Bounds on the spin states of a dimer of σ-, π- and δ-bonded ions with four electrons

The cluster has eight orbitals and four electrons, with model parameters in eV:
- ion A: orbitals σ, π, π′ and δ at ε = 0, with σ raised by 1; U = 2, J = 0.3
- ion B: orbitals σ, π, π′ and δ at ε = −0.5, with σ raised by 1; U = 2, J = 0.3
Each atom has Σ εᵢnᵢ + U Σ nᵢ↑nᵢ↓, plus Kanamori's (U − 5J/2)nᵢnⱼ − 2J Sᵢ·Sⱼ + J(c†ᵢ↑c†ᵢ↓cⱼ↓cⱼ↑ + h.c.) for each pair of its orbitals. The hopping −t Σσ (c†ᵢσ cⱼσ + h.c.) has t = 1.6 for A(σ)–B(σ); t = 0.8 for A(π)–B(π) and A(π′)–B(π′); t = 0.2 for A(δ)–B(δ).

E(S) is this finite model's lowest energy with total spin S, measured from 1.2 eV, the rounded minimum without hopping. Which spin is lowest, and how much of the Hilbert space does a proof need?

Bounds are rounded outwards (lower ones down, upper ones up, after a tiny safety margin that can shift even round values). Unless stated otherwise, differences and percentages come from the printed numbers.

Write n(s) for an atom with n electrons and spin s. The atomic multiplets used below are
- A: 1(1/2) at 0; 2(1) at 1.1 and 2.1; 2(0) at 1.7; 3(1/2) at 4.2 and 5.2; 3(3/2) at 4.3
- B: 1(1/2) at −0.5; 2(1) at 0.1 and 1.1; 2(0) at 0.7; 3(1/2) at 2.7, 3.2 and 3.7; 3(3/2) at 2.8

Sort the states of spin S into classes by the multiplet on each atom. If a state's parts have lengths xₖ, then ⟨H⟩ ≥ Σ fₖxₖ² − 2Σ τₖₗxₖxₗ, where fₖ is class k's atomic energy and τₖₗ, for l < k, is the norm of the hopping between two classes. So this comparison matrix's lowest eigenvalue bounds E(S) from below. H also conserves the parity of the electron count in each of {A(σ), B(σ)}, {A(π), B(π)}, {A(π′), B(π′)} and {A(δ), B(δ)}, so each parity sector can have its own matrix, and E(S) is at least the least of their bounds. Numerically a lowest state lies in (even, even, even, even) for S = 0, (odd, odd, even, even) for S = 1 and (odd, odd, odd, odd) for S = 2. There the matrix has 30 classes for S = 0, 26 classes for S = 1 and eight classes for S = 2, of which the table lists the main ones.

class | A B | f | τ to earlier rows, S = 0 | τ to earlier rows, S = 1 | τ to earlier rows, S = 2 | x² at the bound, S = 1 | true weight
1 | 2(1) 2(1) | 0 | – | no such state | no such state | – | –
2 | 2(1) 2(1) | 1.1 + 1.1 − 1.2 = 1 | no such state | – | – | 0.104 | 0.109
3 | 2(1) 2(1) | 2.1 + 0.1 − 1.2 = 1 | no such state | – | – | 0.118 | 0.135
4 | 2(0) 2(0) | 1.2 | – | no such state | no such state | – | –
5 | 1(1/2) 3(1/2) | 1.5 | 0.995 to 1, 1.04 to 4 | no such state | no such state | – | –
6 | 1(1/2) 3(3/2) | 1.6 | no such state | 0.462 to 2, 0.924 to 3 | 1.24 to 2, 1.60 to 3 | 0.078 | 0.148
7 | 2(0) 2(1) | 1.6 | no such state | 1.00 to 6 | no such state | 0.082 | 0.090
8 | 2(1) 2(0) | 1.6 | no such state | – | no such state | 0.086 | 0.090
9 | 1(1/2) 3(1/2) | 2 | 1.04 to 1, 0.817 to 4 | no such state | no such state | – | –
10 | 2(1) 2(1) | 2 | 0.450 to 9 | no such state | no such state | – | –
11 | 1(1/2) 3(1/2) | 2.5 | no such state | 0.928 to 2, 1.31 to 3, 0.800 to 7, 1.60 to 8 | no such state | 0.150 | 0.082
12 | 3(1/2) 1(1/2) | 2.5 | 0.995 to 1, 1.04 to 4 | no such state | no such state | – | –
13 | 3(3/2) 1(1/2) | 2.6 | no such state | 0.924 to 2, 0.462 to 3, 1.00 to 8 | 1.60 to 2, 1.24 to 3 | 0.046 | 0.072
14 | 3(1/2) 1(1/2) | 3.5 | no such state | 1.31 to 2, 0.928 to 3, 1.60 to 7, 0.800 to 8 | no such state | 0.100 | 0.053
the rest | … | … | … | … | … | 0.236 | 0.221

With their entries unrounded, the whole matrices' lowest eigenvalues are at least −2.4184, −2.9196 and −1.7803. Next, keep all states below a cut in f. Alone they give an upper bound. Keeping their coupling to the rest, whose own block is replaced by floors from its comparison matrix, gives a lower bound. For S = 1 the cuts keep 42, 241, 357 and 378 of 378 states. The last row is a verified diagonalization, and the others took 1.3 s in all.

method | E(0) | E(1) | E(2)
classes by charge alone | ≥ −3.6346 | ≥ −4.0494 | ≥ −2.8832
classes by multiplet | ≥ −2.5794 | ≥ −3.4576 | ≥ −1.7803
classes by multiplet and parity | ≥ −2.4184 | ≥ −2.9915 | ≥ −1.7803
cut at 1 eV | [−2.419, 0.001] | [−2.992, −0.697] | [−1.781, −0.870]
cut at 3 eV | [−2.419, −1.325] | [−1.753, −1.204] | [−1.697, −1.535]
cut at 6 eV | [−1.6847, −1.6290] | [−1.699, −1.593] | [−1.6961, −1.6695]
cut at 10 eV | [−1.6847, −1.6845] | [−1.6985, −1.6984] | [−1.6961, −1.6960]
all states | [−1.68467, −1.68466] | [−1.69842, −1.69841] | [−1.69610, −1.69609]

For S = 1 the multiplet bound in the sector shown misses the last row's upper end by 1.22119 eV, or 72% of |E(1)|, which measures the gain from hopping. Making the true state's couplings between classes all negative accounts for 19% of the unrounded slack; that part is interference around loops of classes. The ground state is a triplet, and the quintet is 2.31 to 2.33 meV higher. Given its upper bound, the rows down to the cut at 6 eV already exclude the other spins shown.

With every hopping scaled, the bound by multiplet and parity and a numerical eigenvector give these brackets.

factor | E(0) | E(1) | E(2) | width/|E(1)|
0.25 | [−0.135, −0.116] | [−0.132, −0.088] | [−0.15204, −0.15203] | 50%
0.5 | [−0.603, −0.477] | [−0.651, −0.399] | [−0.45797, −0.45796] | 63%
1.5 | [−4.846, −3.457] | [−5.520, −3.694] | [−3.460, −3.318] | 49%
2 | [−7.470, −5.776] | [−8.081, −6.026] | [−5.169, −4.966] | 34%